Quantum bond vibrations in an acyclic C₁₄H₁₆²⁻ skeleton

In a Su–Schrieffer–Heeger model without Coulomb terms, 16 π electrons in all, each of spin ½, move on 14 carbon atoms, bonded along 1–2–3–4–5–6–7–8–9, 3–14, 5–10–11–12–13. The one-electron matrix h has −t on each of the 13 bonds, and each t is the coordinate of its own untruncated oscillator, with the potential (t − 1)²/κ and the quantum ω. In units of an unstrained bond's hopping, κ = 0.6 and ω = 0.2. Enclose the ground energy E, counted from the free oscillators' zero-point energy.

Bounds are rounded outwards (lower ones down, upper ones up), and both terms of a bond's energy are rounded so as to lower it. The tables' gaps come from the printed numbers.

At t = 1, det(x + h) = (x² − x − 1)(x² + x − 1)(x¹⁰ − 10x⁸ + 33x⁶ − 41x⁴ + 16x² − 1). The occupied Hückel levels are −2.147, −1.768, −1.618, −1.278, −0.745, −0.618, −0.277, 0.277, which before rounding give −16.347. A Lewis structure that doubles 1–2, 3–14, 4–5, 6–7, 8–9, 10–11, at t = 1.6, gives E ≤ −6·2.6 = −15.6.

At any geometry the electrons' energy is at least −tr|X| + 2μ, with X = h − μ, and tr|X| ≤ tr(A + XA⁻¹X)/2 for every matrix A > 0. That is quadratic in the t's, so H lies above a set of softened harmonic oscillators. For μ = 0 and a diagonal A, each atom adds −A/2. A bond gains −ct², with c the mean of 1/A on its two atoms, and its ground energy is −c/(1 − κc) + (ω/2)(√(1 − κc) − 1).
A = 2, as in McClelland's bound, gives E ≥ −14·1 − 13(0.7143 + 0.0164) = −23.4991. Better, take A = 1.5 on the four atoms with one bond, 2 on the eight atoms with two bonds and 2.4 on the two atoms with three bonds:
three bonds of type 1–2: c = 7/12, 1 − κc = 13/20, energy −0.8975 − 0.0194
one bond of type 1–3: c = 13/24, 1 − κc = 27/40, energy −0.8025 − 0.0179
four bonds of type 2–2: c = 1/2, 1 − κc = 7/10, energy −0.7143 − 0.0164
five bonds of type 2–3: c = 11/24, 1 − κc = 29/40, energy −0.6322 − 0.0149
So E ≥ −(4·1.5 + 8·2 + 2·2.4)/2 − 3·0.9169 − 1·0.8204 − 4·0.7307 − 5·0.6471 = −23.1294.

From above, relaxing the bonds to t = 1 + κp, with p the bond order, moves the levels to −2.87, −2.41, −2.25, −1.78, −1.19, −0.95, −0.40, 0.40, at an elastic cost of 3.295. From the unrounded levels, that determinant gives E ≤ −19.611, and mixing in states with one phonon and one electron–hole pair gives E ≤ −19.692 (30 ms). The unrounded levels' HOMO–LUMO gap goes from 0.341 to 0.554. The tables give upper minus lower bound relative to the upper bound's gain over Hückel, here 3.345. The choice A = |X|, with μ at the Fermi level, makes the inequality exact at one geometry. At the relaxed one its diagonal is 1.47, 1.87, 2.20, 1.64, 2.12, 1.77, 1.77, 1.92, 1.40, 1.77, 1.77, 1.92, 1.40, 1.24. The first two rows are worked above, and each later bound is a separate certificate with a full matrix A.
A | E ≥ | gap
a number | −23.4991 | 114%
by number of bonds | −23.1294 | 103%
|X| with every t ≈ 1.38 | no bound: the oscillators are unstable | undefined
|X| at the relaxed geometry | −20.135 | 13%
optimized (20 ms) | −20.061 | 11%

At the relaxed geometry the comparison potential touches the true one and is convex, so for classical nuclei that geometry is the global minimum (to 10⁻⁶ in energy). The optimized A leaves frequencies of 0.53, 0.54, 0.55, 0.61, 0.62, 0.66, 0.68, 0.71, 0.75, 0.81, 0.82, 0.83, 0.85 times ω. Against the determinant it loses 0.450, 9.7% of that in the potential's minimum and 90.3% in zero-point energy, while the phonon admixture gains 0.081. Uncertified:
bonds | Hückel p | relaxed t | mean t in the lower bound
1–2 | 0.90 | 1.56 | 1.54
2–3 | 0.41 | 1.21 | 1.21
3–4 | 0.59 | 1.37 | 1.34
3–14 | 0.64 | 1.39 | 1.40
4–5 | 0.47 | 1.26 | 1.29
5–6, 5–10 | 0.55 | 1.33 | 1.31
6–7, 10–11 | 0.68 | 1.42 | 1.41
7–8, 11–12 | 0.54 | 1.29 | 1.30
8–9, 12–13 | 0.81 | 1.51 | 1.49

one change | range of relaxed t | E ≥, relaxed A | E ≥, optimized A | E ≤ | gap
ω = 0.03 | as above | −19.691 | −19.688 | −19.625 | 1.9%
ω = 0.3 | as above | −20.397 | −20.257 | −19.725 | 16%
ω = 0.5 | as above | −20.919 | −20.619 | −19.782 | 24%
ω = 1 | as above | −22.226 | −21.427 | −19.892 | 43%
κ = 0.1 | 1.04 to 1.09 | −16.984 | −16.981 | −16.904 | 14%
κ = 0.2 | 1.08 to 1.18 | −17.616 | −17.605 | −17.461 | 13%
κ = 0.3 | 1.11 to 1.28 | −18.245 | −18.224 | −18.019 | 12%
κ = 1.2 | 1.35 to 2.14 | unstable | −23.711 | −23.058 | 9.7%
κ = 1.5 | 1.41 to 2.44 | unstable | −25.548 | −24.753 | 9.5%